Saturation field of competing exchange on a partly triangle-decorated prismatic pentagonal lattice, J = (1, −1, 0.6, 1)

Spins 1/2 sit on the infinite prismatic pentagonal lattice with an extra site joined to both ends of each bond of one kind. Its 2D cell has five sites (A1, A2, B, C1, C2), and A2(−1,0) is A2 shifted by (−1,0) cells. Each cell's nine bonds form four symmetry classes:
class 1, J₁ = 1: A1–A2, A1–A2(−1,0) (original bonds, making chains)
class 2, J₂ = −1: A1–C1, A1–C2, A2–C1, A2–C2(1,0) (making chains)
class 3, J₃ = 0.6: A1–B(0,−1), A2–B (original bonds, making three-site paths)
class 4, J₄ = 1: B–B(1,0) (original bonds, making chains)
H = Σ J Sᵢ·Sⱼ − h Σ Sᶻᵢ counts each bond once, with ħ = 1. Bound h*, the least h at which the fully polarized state is a ground state.

Bounds are rounded outwards (lower ones down, upper ones up). Gaps come from the printed bounds.

Let p₁, p₂, p₃, p₄ average the singlet projector Π = 1/4 − S·S by class, and n average ν = 1/2 − Sᶻ. A cell's energy exceeds the polarized state's by −2p₁ + 4p₂ − 1.2 p₃ − p₄ + 5hn. Since 0 ≤ Πᵢⱼ ≤ νᵢ + νⱼ, and the antiferromagnetic couplings sum to 2.6 at A1, 3.2 at B and 0 at C1, h* ≤ 3.2.

Give a magnon, or one flipped spin, the amplitudes u = −1, −1, 8, 0, 0 on A1, A2, B, C1, C2, changing sign with each step along the first axis. A bond's Π is then (Δu)²/2, and by class Σ(Δu)² is 4, 4 × 1² = 4, 2 × 9² = 162 and 256. So h* ≥ (4 − 4 + 0.6 × 162 + 256)/(2 × 66) = 883/330 > 2.675.

This optimized state lies below the polarized one for h under its entry, by interval arithmetic.
state | h* ≥
one magnon, with Bloch phases (179°, −91°) per cell | 2.680
A search for compact bound states of two, three or four magnons found none that beats one magnon.

Spread the coefficients of −2p₁ + 4p₂ − 1.2 p₃ − p₄ + 5hn over a cluster to make an operator W, perhaps with added terms whose weights cancel over equivalent places. If W ≥ 0, then summing its symmetry copies shows that no state lies below the polarized one, so h* ≤ h. Here is one of 38 clusters tried with tuned weights, the best trade-off of bound and simplicity in its size range:
I, C1 with its two neighbours and six further sites: C1, A1, A2, A1(1,0), A2(−1,0), B, B(0,−1), B(−1,0), B(1,−1)
The table has the best h at which a search by Newton's method certified each, to 0.001, with the number of free weights in brackets.
cluster | sites | equal weights | tuned weights | added pair terms | added three-site terms | gap relative to 2.680 | seconds
I | 9 | 2.711 | 2.684 (4) | 2.681 (16) | 2.681 (52) | 0.037% | 2

At h = 2.69, number the sites of I from 1 to 9 and share out these weights evenly:
Π, class 1, total −2: −1.1 over 2–3; −0.9 over 2–5, 3–4
Π, class 2, total 4: 4 over 1–2, 1–3
Π, class 3, total −1.2: −0.6 over 2–7, 3–6; −0.6 over 4–9, 5–8
Π, class 4, total −1: −1 over 6–8, 7–9
ν, A sites, total 5.38: 2.48 over 2, 3; 2.9 over 4, 5
ν, B sites, total 2.69: 1.3 over 6, 7; 1.39 over 8, 9
ν, C sites, total 5.38: 5.38 over 1
With 1 to 6 flipped spins, W's lowest levels are 0.00067, 0.0019, 0.79, 1.8, 2.9, 4.4, and no other sector of flipped spins goes below the least of them. Interval Cholesky factorization proves W ≥ 0.00067 outside the polarized state, where it vanishes, so h* ≤ 2.69. The table's 2.684 comes from a separate certificate at that h, with the weights tuned to seven decimals.

The best upper bound is the table's entry for I with added pair terms, whose certificate isn't printed. So 2.680 ≤ h* ≤ 2.681. The two sides are only 0.001 apart.